First hole band in a continuum model of twisted bilayer WSe₂ at 2.5°

Take a moiré period of 7.6 nm and a mass of 0.43 mₑ, rounded so that a wave p = (h, j), in reciprocal vectors 60° apart, costs 81|p|² = 81(h² + hj + j²) meV. Summing over g = (1, 0), (−1, 1), (0, −1), and with illustrative couplings, one valley's holes see −16 Σ cos(g·r + 50°) in layer 1 and −16 Σ cos(g·r − 50°) in layer 2. Tunnelling out of layer 2 multiplies by −6 Σ exp(iq·r), over q = (−1/3, −1/3), (2/3, −1/3), (−1/3, 2/3). Bloch vector k has p = k + G + K in layer 1 and k + G − K in layer 2, with K = (1/3, 1/3). G is any reciprocal vector. With bands E₁(k) ≤ E₂(k) ≤ …, bound the first one's width W and the gap Δ = min E₂ − max E₁, and test whether the band is topological.

Bounds not marked as approximate are rounded outwards (lower ones down, upper ones up), scaled squared distances up and margins down. Percentages and bounds on W and Δ come from the printed numbers.

The potential is at least −30.9 and the tunnelling at most 18 in norm, so H ≥ 81|p|² − 48.9. Using that on the waves beyond a cutoff, in the Schur complement, gives a lower matrix to set against Ritz's. At Γ and ±K, combine each wave with its turns by 120°, which takes (1, 0) to (−1, 1), and by 240°, weighted by 1, ωᵐ and ω²ᵐ, with ω = exp(2πi/3). H conserves this rotation index m, and the waves with |p|² ≤ 1/3 give these small matrices:

k | m | layer: diagonal entry | size of coupling | lowest level ≤ | with more waves
Γ | 0 | 1: 27 − 16 cos 50° ≈ 16.72; 2: 27 − 16 cos 50° ≈ 16.72 | 12 | 4.8 | [1.4, 1.5]
Γ | 1 | 1: 27 − 16 cos 170° ≈ 42.76; 2: 27 − 16 cos 170° ≈ 42.76 | 6 | 36.8 | [30.0, 30.1]
Γ | 2 | 1: 27 − 16 cos 290° ≈ 21.53; 2: 27 − 16 cos 290° ≈ 21.53 | 6 | 15.6 | [14.7, 14.8]
K | 0 | 1: 27 − 16 cos 50° ≈ 16.72; 2: 0 | 6√3 | −4.9 | [−9.6, −9.5]
K | 1 | 1: 27 − 16 cos 290° ≈ 21.53 | – | 21.6 | [19.3, 19.4]
K | 2 | 1: 27 − 16 cos 170° ≈ 42.76 | – | 42.8 | [36.0, 36.1]

Inversion with the layers swapped gives −K the levels of K, with the same m. In the whole zone |k| ≤ 1/√3, and one lower matrix serves for all levels below 21 if the omitted waves lie higher:

waves | omitted waves at least | upper − lower for E₁ and E₂ at the corners
24 | 81(√(13/3) − 1/√3)² − 48.9 ≈ 134 | up to about 0.28
42 | 81(√(19/3) − 1/√3)² − 48.9 ≈ 256 | up to about 0.0072

The symmetry k → −k, the rotations and a mirror with complex conjugation leave 1/12 of the zone, a triangle with corners Γ = (0, 0), M = (1/2, 0) and K = (1/3, 1/3). Cut it into cells, and let μ ≤ E₁ be the lower matrix's least eigenvalue. For any point c, μ − 81|k − c|² is concave in k, so its least value at the corners bounds the whole cell. With rounded entries, four triangles give E₁ ≥ −10.0:

corners | μ there | c | 81 × squared distance to c | least difference
Γ, M, (1/6, 1/6) | 1.4, −7.8, −5.5 | (0.36, 0) | 10.5, 1.6, 2.7 | −9.4
(1/6, 1/6), (1/3, 1/12), K | −5.5, −7.2, −9.6 | (0.33, 0.27) | 4.4, 2.8, 0.4 | −10.0
(1/3, 1/12), (5/12, 1/6), K | −7.2, −8.8, −9.6 | (0.33, 0.27) | 2.8, 0.8, 0.4 | −10.0
(1/3, 1/12), M, (5/12, 1/6) | −7.2, −7.8, −8.8 | (0.43, 0.13) | 1.3, 1.1, 0.1 | −8.9

From above, freeze each cell's lowest state at its centre. Its energy is convex in k, so the corners prove E₁ ≤ 4.2:

corners | frozen state's energy there
Γ, (1/4, 0), (1/12, 1/12) | 4.2, −2.7, −0.8
(1/12, 1/12), (1/4, 0), (1/6, 1/6) | −0.6, −3.3, −4.8
(1/6, 1/6), M, K | −4.5, −5.4, −8.2
(1/4, 0), M, (1/6, 1/6) | −3.6, −6.7, −4.0

E₂ is bounded from below like E₁, after adding to the lower matrix a large multiple of the projector on the centre's lowest state, which has rank one. Conversely, E₁ ≤ −9.567 at K, E₁ ≥ 1.430 at Γ and E₂ ≤ 8.607 at M, so Δ ≤ 7.177 and W ≥ 10.997. The slack is the distance to that, as a share of it. Now bisect the worst cell repeatedly, each half keeping its parent's bound if that is better. Here the corner values and distances aren't rounded.

triangles, at most | min E₁ ≥ | max E₁ ≤ | min E₂ ≥ | W ≤ | slack | time
4 | −10.0 | 4.2 | 7.2 | 14.2 | 29% | 95 ms
16 | −9.574 | 1.432 | 8.593 | 11.006 | 0.082% | 0.4 s

So 10.997 ≤ W ≤ 11.006 and 7.161 ≤ Δ ≤ 7.177 meV. The band is isolated, with Δ/W ≥ 0.65, and has m = 0, 0 and 0 at Γ, K and −K. Up to sign, their sum is the Chern number modulo 3, so that is a multiple of 3, perhaps zero.

As the bias (half of which is added to layer 1, and half taken from the last layer) varies from its 0 meV, these are the lowest state's m and the least margin by which it lies below the next:

bias | Γ | K | −K
0 | 0, by 13 | 0, by 28 | 0, by 28
5 | 0, by 13 | 0, by 31 | 0, by 25
15 | 0, by 11 | 0, by 39 | 0, by 18
40 | 0, by 8.7 | 0, by 58 | 0, by 10
80 | 0, by 7.3 | 0, by 67 | 0, by 7.7